Barta's bound for the XY model on an 11-site fragment of the body-centred cubic lattice

For 11 spins 1/2, H = Σ (SᵢˣSⱼˣ + SᵢʸSⱼʸ) over 16 bonds: 1–3, 1–4, 2–4, 3–5, 3–6, 3–7, 4–6, 4–7, 5–8, 6–8, 6–9, 7–8, 7–9, 8–10, 9–10, 9–11. Bound the lowest energy E with total Sᶻ = 1/2, and the step from E to the lowest energy with Sᶻ = 3/2.

Bounds are rounded outwards (lower ones down, upper ones up) unless marked “about”, and the stars' minima are rounded down. Errors and the step's range come from the printed bounds.

Rotating the sublattice {3,4,8,9} by π about z (Marshall) makes every exchange element −1/2, so E ≥ min Hψ/ψ for any ψ > 0 on the 462 configurations with 5 spins down. If a counts antiparallel bonds, ψ = 1 has Hψ/ψ = −0.5a. As a is at most 15 and averages 16×2×5×6/(11×10) = 96/11, −7.5 ≤ E ≤ −4.363.

Take ψ = tᵃ with t = 1.13. Exchanging an antiparallel bond's spins adds −½t^(the change in a) to the diagonal energy. The worst configuration at each a:
a | configurations | down spins of the worst | Hψ/ψ
15 | 2 | {2,3,4,8,9} | −½(t⁻² + t⁻³ + 7t⁻⁴ + 6t⁻⁶) ≥ −4.326
14 | 4 | {1,3,4,8,9} | −½(t⁻¹ + t⁻² + t⁻³ + 7t⁻⁴ + 4t⁻⁶) ≥ −4.288
13 | 8 | {1,2,3,8,9} | −½(t² + t + 3t⁻² + t⁻³ + 7t⁻⁴) ≥ −4.872
12 | 11 | {1,4,5,8,9} | −½(2t² + t⁻¹ + 5t⁻² + t⁻³ + 3t⁻⁴) ≥ −4.944
11 | 40 | {1,2,6,8,9} | −½(t² + 5 + 2t⁻¹ + 3t⁻²) ≥ −5.199
10 | 64 | {4,5,6,7,9} | −½(2t² + 2t + 4 + 2t⁻²) ≥ −5.191
9 | 118 | {2,3,5,6,9} | −½(5t² + t + 2 + t⁻¹) ≥ −5.200
8 | 103 | {3,4,6,7,9} | −½(2t⁴ + 2t² + 2t + 2) ≥ −5.038
7 | 78 | {1,2,5,8,10} | −½(3t⁴ + t² + t + 2) ≥ −4.650
6 | 28 | {1,2,3,5,11} | −½(3t⁴ + t³ + t² + t) ≥ −4.371
5 | 6 | {1,2,3,4,6} | −½(3t⁴ + 2t²) ≥ −3.723
So E ≥ −5.200. Raising t worsens the row a = 9, and lowering it a = 11. Numerically, those values of a hold 25% and 16% of the true state's weight.

For comparison, a star of d bonds with Sᶻ = m has its lowest level at −Δ/4 − ½√((d+1)²/4 + (Δ² − 1)m²) if |m| ≤ (d − 1)/2, where Δ = 0 is the zz coupling. Its polarized states, at Δd/4, lie higher. H is the sum of the stars of 4 bonds around {3,4,8,9}, with the minima −½√(2.5² − 1×0.5²), so E ≥ −4×1.225 = −4.9.

The eigenvector certifies −4.62422 ≤ E ≤ −4.62421. Barta's and Rayleigh's bounds, each optimized, with parameters counted after symmetry and errors relative to that upper end:
  tᵃ (1 parameter): −5.199 (12%) and −4.564 (1.3%)
  a factor per bond and site (11 parameters): −4.924 (6.5%) and −4.602 (0.48%)
  + pairs at distance 2 (20 parameters): −4.736 (2.4%) and −4.6217 (0.054%)
  + all pairs (25 parameters): −4.693 (1.5%) and −4.6228 (0.030%)
Rayleigh's best t is about 1.133, and at its unrounded value Barta's bound is about −5.22.

With 4 spins down, such functions give [−4.493, −4.3989]. So by them alone the step lies between −4.493 + 4.6228 = 0.1298 and −4.3989 + 4.693 = 0.2941. That sector's eigenvector certifies [−4.40184, −4.40183], and the two eigenvectors narrow the difference to [0.22237, 0.22239].